Boundary terms in a cluster bound for the t–J–V model on a chain with four-rings, pentagons and four sites per cell at n = 1/4

Spin-½ electrons move on an infinite one-dimensional lattice with sites A, B, C and D in each cell, and the operators c are projected so that no site is doubly occupied. Each cell's bonds, with the far end's cell offset in brackets, are of four types:
  α: A–C, B–C
  β: A–D, B–D
  γ: C–D(1)
  δ: D–A(1), D–B(1)
Coordination numbers are 3 for A, B and C, and 5 for D.

  H = Σ_bonds [−t T_ij + V n_i n_j + J(S_i·S_j − (1/4) n_i n_j)],

with T_ij = Σ_σ (c†_iσ c_jσ + h.c.), n_i = n_i↑ + n_i↓ and S_i the spin at i. Here t = −1, V = 1 and J = 0.5. There are n = 1/4 electrons per site, or 1 per cell, and e is the ground-state energy per site.

Take the cluster A0 B0 C0 D0 A1 B1 D1, with sites numbered 1 to 7 in that order. Sites are named by position, so B1 is site B of cell 1. Which equalities between the means of equivalent operators raise its lower bound on e most, starting from equal weights?

Bounds are rounded outwards (lower ones down, upper ones up). Gaps and percentages come from the printed numbers.

Averaging a ground state over the lattice's symmetries keeps its energy and gives equivalent terms equal means. The equivalent sites are A ~ B. So if a cluster operator h has the same total coefficient, for each type of term, as one cell of H − μ Σ n_i, then 4e − μ = ⟨h⟩, which is at least the lowest level λ of h over all sectors of particle number and Sᶻ. Each bound has its own best μ, and a cluster's means refer to a mixture of the lowest states of h with the right density. The cluster has the bonds α 13 23, β 14 24 57 67, γ 37, δ 45 46. Equal weights give
  h = (T_13 + T_23 + T_37 + T_45 + T_46) + 0.5(T_14 + T_24 + T_57 + T_67) + 0.5(S_1·S_3 + S_2·S_3 + S_3·S_7 + S_4·S_5 + S_4·S_6) + 0.875(n_1 n_3 + n_2 n_3 + n_3 n_7 + n_4 n_5 + n_4 n_6) + 0.25(S_1·S_4 + S_2·S_4 + S_5·S_7 + S_6·S_7) + 0.4375(n_1 n_4 + n_2 n_4 + n_5 n_7 + n_6 n_7) − μ[0.5(n_1 + n_2 + n_4 + n_5 + n_6 + n_7) + n_3],
and e ≥ −0.72293 at μ ≈ −2.34. The largest sector has 210 states. Some of the means that should agree are (uncertified)
  n_1 n_4 0.047, n_5 n_7 0.027;
  n_1 0.191, n_5 0.224;
  n_4 0.425, n_7 0.260.

Upper bounds come from trial states. Uncorrelated sites, filled at random, have energy 49/512. A Fermi sea with one fixed spin direction on each site (a net spin of 0.12 per site) gives e ≤ −0.60235. Matrix-product states of bond dimension 16, 40 and 100 give e ≤ −0.60688, −0.60732 and −0.60756. A gap is the distance from a lower bound to −0.60756, relative to the energy 49/512 + 0.60756 ≈ 0.70326 gained over the uncorrelated sites.

If operators F and G are equivalent in the lattice, a multiple of F − G may be added to h, and the best one forces ⟨F⟩ = ⟨G⟩. Below, operators are averaged over the permutations generated by (5 6) and (1 2). For the five types of operator whose means disagree most, among simple ones on up to three orbitals, imposing just the most violated relation gives
  n_4 − n_7, with mean 0.165: e ≥ −0.71553;
  T_56 − T_12, with mean 0.066: e ≥ −0.72191;
  n_4 T_12 − n_7 T_56, with mean 0.038: e ≥ −0.72125;
  n_5 − n_1, with mean 0.033: e ≥ −0.72191;
  n_1 n_4 − n_5 n_7, with mean 0.020: e ≥ −0.72125.
Each step below makes such trials and keeps the best, reoptimizing all coefficients. An arrow is a translation, and ~ another symmetry.
step | F | G | their sites | ⟨F⟩, ⟨G⟩ before | both after | lower bound | its rise as a share of the starting gap
1 | n_4 | n_7 | D0 → D1 | 0.425, 0.260 | 0.361 | −0.71553 | 6.4%
2 | T_56 | T_12 | A1 B1 → A0 B0 | 0.465, 0.371 | 0.426 | −0.71366 | 1.6%
3 | T_14 | T_57 | A0 D0 → A1 D1 | −0.369, −0.395 | −0.379 | −0.71349 | 0.1%

Step 2 brings in operators that h did not contain. Rounded to three decimals, the final certificate, at μ = −2.583, adds to h
  0.396(n_4 − n_7) + 0.107(T_56 − T_12) + 0.05(T_14 − T_57).
With 0, 1, 2, … electrons the lowest levels are about 0.00, −0.271, −0.271, 0.84, 2.40, 4.88, 9.55, 15.14. The proved minimum gives e ≥ [−0.27102 − 2.583]/4 ≥ −0.71351. A separate certificate, not shown, has less rounded coefficients, and its own minimum over all particle numbers gives −0.71349.

Optimizing the weights of H's terms imposes 5 relations and gives −0.71349. Whole families, with S_ij = ½ c†_i σ c_j + h.c. (σ being the Pauli matrices), add next to nothing to that. The trials were of T_ij, n_i n_j, S_i·S_j, n_k T_ij, S_k·S_ij, n_k n_i n_j and n_k S_i·S_j, alone and in combination.

The gap 0.10593 of the best bound splits among the terms of H by the difference of their uncertified means:
term | coefficient per site | mean in the bound | in the best trial state | part of the gap
T_ij on α bonds | 0.5 | −0.380 | −0.399 | −0.010
S_i·S_j on α bonds | 0.25 | 0.002 | −0.003 | −0.001
n_i n_j on α bonds | 0.4375 | 0.006 | 0.013 | 0.003
T_ij on β bonds | 0.5 | −0.379 | −0.373 | 0.003
S_i·S_j on β bonds | 0.25 | 0.009 | 0.002 | −0.002
n_i n_j on β bonds | 0.4375 | 0.035 | 0.030 | −0.002
T_ij on γ bonds | 0.25 | −0.428 | −0.334 | 0.024
S_i·S_j on γ bonds | 0.125 | 0.006 | −0.005 | −0.001
n_i n_j on γ bonds | 7/32 | 0.024 | 0.039 | 0.003
T_ij on δ bonds | 0.5 | −0.514 | −0.357 | 0.079
S_i·S_j on δ bonds | 0.25 | 0.002 | −0.005 | −0.002
n_i n_j on δ bonds | 0.4375 | 0.008 | 0.035 | 0.012

Result: −0.71349 ≤ e ≤ −0.60756, a gap of 15%. The lower bound comes from the separate certificate for step 3.